Hydrogen in a spherical cavity with a metal wall: local-energy bounds

In atomic units, H = −½∇² − 1/r + 1 − 0.5/(1 − r²) acts in the 3D continuum region r < 1, with ψ = 0 at r = 1. The last two terms are the potentials of the charge that the nucleus and the electron induce on the grounded wall. Bound E, the lowest level with ℓ = 1, from both sides. Levels are counted within that sector.

Bounds are rounded outwards (lower ones down, upper ones up). Gaps come from the printed numbers.

Put r = x and write the radial function as r f(x). On 0 < x < 1,
  Hf = [−(x − x³)f″ − (4 − 4x²)f′ − (2 − x − 2x² + 2x³)f]/(2x − 2x³).
The boundary condition is f(1) = 0. If f > 0 inside, E lies between the extremes of the local energy e = Hf/f (Barta). For e to stay finite, f needs f′(0) = −½f(0) (the cusp) and f″(1) = −(7/2)f′(1).

Degree 3 allows:
  f = (1 − x)(6 + 3x − 5x²) = 6 − 3x − 8x² + 5x³,
  f′ = −3 − 16x + 15x²,
  f″ = −16 + 30x,
  (2x − 2x³)·Hf = 92x − 77x² − 116x³ + 85x⁴ + 26x⁵ − 10x⁶,
  e = (92 + 107x + 6x² − 10x³)/(12 + 18x − 4x² − 10x³).
Expand both polynomials in x^j(1 − x)^(3 − j):
j | numerator | denominator | ratio
0 | 92 | 12 | 7.67
1 | 383 | 54 | 7.09
2 | 496 | 68 | 7.29
3 | 195 | 16 | 12.19
The denominators are positive, so f has no other zero and e is a weighted mean of the ratios. Rows 1 and 3 prove 7.09 ≤ E ≤ 12.19.

Degree 8 does better:
  f = (1 − x)(310 + 155x − 299x² − 112x³ + 109x⁴ + 51x⁵ − 46x⁶ + 8x⁷) = 310 − 155x − 454x² + 187x³ + 221x⁴ − 58x⁵ − 97x⁶ + 54x⁷ − 8x⁸,
  f′ = −155 − 908x + 561x² + 884x³ − 290x⁴ − 582x⁵ + 378x⁶ − 64x⁷,
  f″ = −908 + 1122x + 2652x² − 1160x³ − 2910x⁴ + 2268x⁵ − 448x⁶,
  (2x − 2x³)·Hf = 5160x − 2613x² − 12486x³ + 4833x⁴ + 13045x⁵ − 5896x⁶ − 5297x⁷ + 3772x⁸ − 410x⁹ − 124x¹⁰ + 16x¹¹,
  e = (5160 + 7707x − 2232x² − 7338x³ + 601x⁴ + 2644x⁵ − 610x⁶ − 92x⁷ + 16x⁸)/(620 + 930x − 288x² − 822x³ − 6x⁴ + 320x⁵ + 10x⁶ − 76x⁷ + 16x⁸).
Expand both polynomials in x^j(1 − x)^(8 − j):
j | numerator | denominator | ratio
0 | 5160 | 620 | 8.32258
1 | 48987 | 5890 | 8.31698
2 | 196197 | 23582 | 8.31978
3 | 430077 | 51700 | 8.31870
4 | 561376 | 67514 | 8.31496
5 | 445733 | 53586 | 8.31809
6 | 210395 | 25284 | 8.32127
7 | 54171 | 6512 | 8.31864
8 | 5856 | 704 | 8.31818
Rows 4 and 0, rounded outwards, prove 8.31495 ≤ E ≤ 8.32259. Subdivision sharpens that to 8.31781 ≤ E ≤ 8.32259, with e least near x = 0.47.

The next level in the sector is Δ ≈ 19.1 higher. Polynomials fitted to flatten e about a numerical solution's energy, checked exactly, give:
degree | lower | upper | gap/Δ | seconds
5 | 8.20 | 8.44 | 0.013 | 0.007
7 | 8.3157 | 8.3209 | 2.7e-4 | 0.01
9 | 8.318316 | 8.318374 | 3.0e-6 | 0.01
11 | 8.31834504 | 8.31834550 | 2.4e-8 | 0.02

At E ≈ 8.318 the eigenfunction's series begins 1 − 0.5x − 1.46x² + 0.597x³ + 0.739x⁴ − 0.258x⁵, and f/310 begins 1 − 0.5x − 1.46x² + 0.603x³ + 0.713x⁴ − 0.187x⁵. The printed f of degree 8 has ⟨r⟩ ≈ 0.5872, against 0.5872 for the eigenfunction (both uncertified). Its bounds are 2.5e-4 Δ apart, while its mean energy agrees with E to 1e-8 Δ.

Local-energy bounds on the lowest level at four values of ℓ:
ℓ | lower | upper
0 | 2.629 | 2.630
1 | 8.318 | 8.319
2 | 14.932 | 14.933
3 | 22.746 | 22.747
So E lies above the lowest level of ℓ = 0, and below every level of ℓ = 2 and 3.